A conformal image of the disc, of degree 7

The region is the image of |z| < 1 under f = z + z²/2 + z³/4 + 3z⁴/16 + 3z⁵/20 + z⁶/12 + z⁷/28. Bound the lowest eigenvalue λ of the continuum −∇² with a hard wall.

Bounds are rounded outwards (lower ones down, upper ones up). Gaps and percentages come from the printed bounds.

Here f′ = 1 + z + 3z²/4 + 3z³/4 + 3z⁴/4 + z⁵/2 + z⁶/4. As (1 − z)f′ = 1 − z²/4 − z⁵/4 − z⁶/4 − z⁷/4 has a positive real part, f is close-to-convex and so one-to-one (Kaplan). Pulled back to the disc, with z = r exp(iθ), the problem is −∇²ψ = λ|f′|²ψ. The area is π(1 + 1/2 + 3/16 + 9/64 + 9/80 + 1/24 + 1/112) ≤ 1.99123π, so with j = 2.4048255…, Faber–Krahn gives λ ≥ j²/1.99123 ≥ 2.904. The trial state 1 − r² gives λ ≤ 1/(1/6 + 1/24 + 3/320 + 3/640 + 3/1120 + 1/1344 + 1/8064) ≤ 4.426. The torsion function solves −∇²w₁ = |f′|² term by term:

source | term of w₁ | ∫source×w₁/π
1 | (1 − r²)/4 | 0.191871
r² | (1 − r⁴)/16 | 0.067693
9r⁴/16 | (1 − r⁶)/64 | 0.019731
9r⁶/16 | 9(1 − r⁸)/1024 | 0.012135
9r⁸/16 | 9(1 − r¹⁰)/1600 | 0.008239
r¹⁰/4 | (1 − r¹²)/576 | 0.002652
r¹²/16 | (1 − r¹⁴)/3136 | 0.000503
2r × cos θ | (r − r³)/4 × cos θ | 193/2688
3r³/2 × cos θ | (r − r⁵)/16 × cos θ | 0.028038
9r⁵/8 × cos θ | 3(r − r⁷)/128 × cos θ | 0.012976
9r⁷/8 × cos θ | 9(r − r⁹)/640 × cos θ | 0.008831
3r⁹/4 × cos θ | (r − r¹¹)/160 × cos θ | 0.004273
r¹¹/4 × cos θ | (r − r¹³)/672 × cos θ | 0.001082
3r²/2 × cos 2θ | (r² − r⁴)/8 × cos 2θ | 0.016378
3r⁴/2 × cos 2θ | 3(r² − r⁶)/64 × cos 2θ | 0.010135
9r⁶/8 × cos 2θ | 3(r² − r⁸)/160 × cos 2θ | 0.005183
3r⁸/4 × cos 2θ | (r² − r¹⁰)/128 × cos 2θ | 0.002511
3r¹⁰/8 × cos 2θ | 3(r² − r¹²)/1120 × cos 2θ | 0.000954
3r³/2 × cos 3θ | 3(r³ − r⁵)/32 × cos 3θ | 0.007010
3r⁵/2 × cos 3θ | 3(r³ − r⁷)/80 × cos 3θ | 0.004760
3r⁷/4 × cos 3θ | (r³ − r⁹)/96 × cos 3θ | 0.001724
3r⁹/8 × cos 3θ | 3(r³ − r¹¹)/896 × cos 3θ | 0.000653
3r⁴/2 × cos 4θ | 3(r⁴ − r⁶)/40 × cos 4θ | 0.003019
r⁶ × cos 4θ | (r⁴ − r⁸)/48 × cos 4θ | 13/8960
3r⁸/8 × cos 4θ | (r⁴ − r¹⁰)/224 × cos 4θ | 0.000411
r⁵ × cos 5θ | (r⁵ − r⁷)/24 × cos 5θ | 0.000682
r⁷/2 × cos 5θ | (r⁵ − r⁹)/112 × cos 5θ | 0.000257
r⁶/2 × cos 6θ | (r⁶ − r⁸)/56 × cos 6θ | 0.000080

The last column adds up to m₁ ≤ 0.48504. The disc with the same torsional rigidity πm₁ has a lower level (Kohler-Jobin), so λ ≥ j²/√(8m₁) ≥ 2.9358. Iterate −∇²wₙ₊₁ = |f′|²wₙ exactly, with mₙ = ∫|f′|²wₙ/π and m₀ = area/π. Then wₙ has the energy m₂ₙ₋₁/m₂ₙ, an upper bound, and the variance m₂ₙ₋₂/m₂ₙ − (m₂ₙ₋₁/m₂ₙ)². From below, Payne–Rayner's (∫ψ)² ≥ (4π/λ)∫ψ² gives λ²ⁿ⁺¹ ≥ 4/m₂ₙ, and Temple can use λ₂ ≥ 5.8, twice Faber–Krahn's bound (Krahn–Szegő).

n | m₂ₙ₋₁ | m₂ₙ | variance | Payne–Rayner | Temple | upper | Temple's gap/upper | time so far
1 | 0.4850329 | 0.1582324 | 3.19 | 2.9348 | 1.899 | 3.066 | 38% | 5 ms
2 | 0.05328358 | 0.01803601 | 0.045 | 2.9456 | 2.938 | 2.9543 | 0.55% | 30 ms
3 | 0.006110786 | 0.002070768 | 0.00156 | 2.9472 | 2.95042 | 2.950976 | 0.019% | 0.1 s

The best mixtures of the first two, three and four iterates put λ in [2.9438, 2.9514], [2.950828, 2.950850] and [2.950847, 2.950848]. Against the last upper bound, Faber–Krahn is 1.6% too low, and Kohler-Jobin 0.51%.